Sums of squares for the gap of a qubit chain with a matrix-product ground state

On an infinite chain with the states |0⟩, |1⟩, Ω has amplitudes ⋯A(s₁)A(s₂)⋯, where
A(0) = [[2,2], [−2,2]]
A(1) = [[1,−2], [−2,−2]]
In H = Σhᵢ, each h projects 3 adjacent sites on the kernel of their density matrix in Ω. Bound the bulk gap Δ.

All bounds are rounded outwards (lower ones down, upper ones up). The percentage width comes from the printed bounds, as does the percentage after “at least”, which is rounded down.

The entries of A(s₁)A(s₂)A(s₃) give the 3-site states that occur in Ω:
(1,1): −16|000⟩ − 16|001⟩ + 12|010⟩ + 14|011⟩ + 16|100⟩ + 10|101⟩ + 6|110⟩ + |111⟩
(1,2): 16|000⟩ − 16|001⟩ − 20|010⟩ + 20|011⟩ + 8|100⟩ − 8|101⟩ + 14|110⟩ − 14|111⟩
(2,1): −16|000⟩ − 8|001⟩ − 12|010⟩ − 6|011⟩ + 16|100⟩ + 16|101⟩ − 12|110⟩ − 14|111⟩
(2,2): −16|000⟩ + 16|001⟩ − 12|010⟩ + 12|011⟩ − 16|100⟩ + 16|101⟩ + 20|110⟩ − 20|111⟩
They span 4 of 8 dimensions. Products of length 2 span all 2×2 matrices and 3 sites have exactly 4 zero-energy states. So on any longer stretch those differ only by their end indices, and Ω is the infinite chain's only one. The range of h is the orthogonal complement, spanned by these vectors:
2|000⟩ + |001⟩ + 2|010⟩ − 2|011⟩ + 2|100⟩ + |101⟩ + 2|110⟩ − 2|111⟩
2|000⟩ + 2|001⟩ + 2|010⟩ + 2|011⟩ + |100⟩ + |101⟩ − 2|110⟩ − 2|111⟩
3|000⟩ + 5|001⟩ − 6|010⟩ + 2|011⟩ + 5|100⟩ + 7|101⟩ + 2|110⟩ + 10|111⟩
4|000⟩ − 10|001⟩ + 4|010⟩ − 4|011⟩ − 9|100⟩ + 6|101⟩ − 4|111⟩

The transfer map E(X) = ΣA(s)XA(s)ᵀ is [[5,2,2,8], [−6,2,0,8], [−6,0,2,8], [8,0,0,8]] on X₁₁,X₁₂,X₂₁,X₂₂. From (x − 2)(x³ − 15x² + 26x − 400) = 0 its top eigenvalue is λ = 15.04, with left eigenvector L = [[1,0.1534], [0.1534,1.485]] and right R = [[1,0.2371], [0.2371,1.136]]. The next in modulus is 5.157e^(±0.50πi), so the correlation length is 0.934.

One site has density matrix [[0.493,−0.150], [−0.150,0.507]]. A single mode Σₓe^(ikx)(Oₓ − ⟨O⟩)Ω is orthogonal to Ω, so Δ is at most its energy f/S, where f and S are the Fourier sums over all x of ⟨O₀†HOₓ⟩ and of the connected Cₓ = ⟨O₀†Oₓ⟩. Cₓ and S come from unrounded values. Leaving out each O that repeats a bound:
O | ⟨O⟩ | C₀, C₁, C₂ | f | k | S | Δ ≤
|0⟩⟨0| | 0.493 | 0.250, 0.0178, 0.0224 | 0.473 + 0.0316 cos k + 0.0527 cos 2k | 0 | 0.322 | 1.74
|0⟩⟨1| | −0.150 | 0.484, 0.00848, −0.0224 | 0.8312 + 0.02689 cos k + 0.005843 cos 2k | π/2 | 0.5359 | 1.55
|1⟩⟨0| | −0.150 | 0.471, 0.00848, −0.0224 | 0.981 + 0.0674 cos k + 0.00900 cos 2k | π/2 | 0.523 | 1.86
Optimizing a plane wave of one tensor B that replaces the A's on 1, 2, 3, 4, 5, 6 sites (4, 8, 16, 32, 64, 128 parameters, 0.09 s) gives Δ ≤ 0.76185, 0.76184, 0.76175, 0.76175, 0.76175, 0.76175 at k = π/2.

A short certificate, checked exactly, is M = 0.5{h₁,h₂} + 0.5{h₂,h₃} + {h₁,h₃} + 0.15h₁ + 0.05h₂ + 0.15h₃ ≥ 0, with h² = h. The anticommutators have total weight 1 at each distance up to 2, as in H², and farther terms commute and have products ≥ 0. So the translates of M add up to at most H² − 0.65H, and Δ ≥ 0.65.

Lower bounds. Let εₘ be the least nonzero level of m consecutive terms with open ends. Terms more than 2 apart commute, so their products are ≥ 0, and ‖h‖ ≤ 1. Squaring the block and adding its translates, as Knabe did, then gives Δ ≥ (mεₘ − 2²)/(m − 2). Gosset and Mozgunov's weights j(m + 1 − j) on the terms give (16/13)(ε₇ − 31/48) at m = 7. More flexibly, a semidefinite program makes Σᵢⱼhᵢhⱼ/(m − |i − j|) − γΣhᵢ/m + Y⊗1 − 1⊗Y ≥ 0 on the block, where Y acts on the excited states of m − 1 terms, within each class of strings that they connect. Over all translates Y cancels and only distant products are missing, so H² ≥ γH and Δ ≥ γ.
m | largest matrix | εₘ ≥ | Knabe | Gosset–Mozgunov | unknowns in Y | γ | seconds
3 | 32 | 0.8467 | none | none | 78 | 0.7592 | 0.03
4 | 64 | 0.8306 | none | none | 406 | 0.7595 | 0.1
5 | 128 | 0.8134 | 0.0223 | none | 1830 | 0.76150 | 2
6 | 256 | 0.8059 | 0.208 | 0.0135 | – | not run | 0.04
7 | 512 | 0.7961 | 0.314 | 0.184 | – | not run | 0.2

What mattered at m = 5. Each version of that inequality is limited by a worst block state (uncertified), whose products at distance 0, 1, … add up to about the best γ, in units of its energy. With Y = 0 it has 23, 5, 44, 5, 23% of its energy on successive terms, whereas Y forces equal shares.
version | products by distance | γ
Y = 0 | 1.000, −0.030, −0.269, 0.0001, 0.0001 | 0.700
no products beyond distance 2 | 1.000, −0.009, −0.231 | 0.7600
full | 1.000, −0.009, −0.230, ≈0, 0.0001 | 0.76150

So 0.76150 ≤ Δ ≤ 0.76175, a width of 0.033% of the upper bound. The level ε₇ exceeds Δ by at least 4.5%. A ring of 14 sites has gap 0.781 (uncertified), but these bounds are for the infinite chain.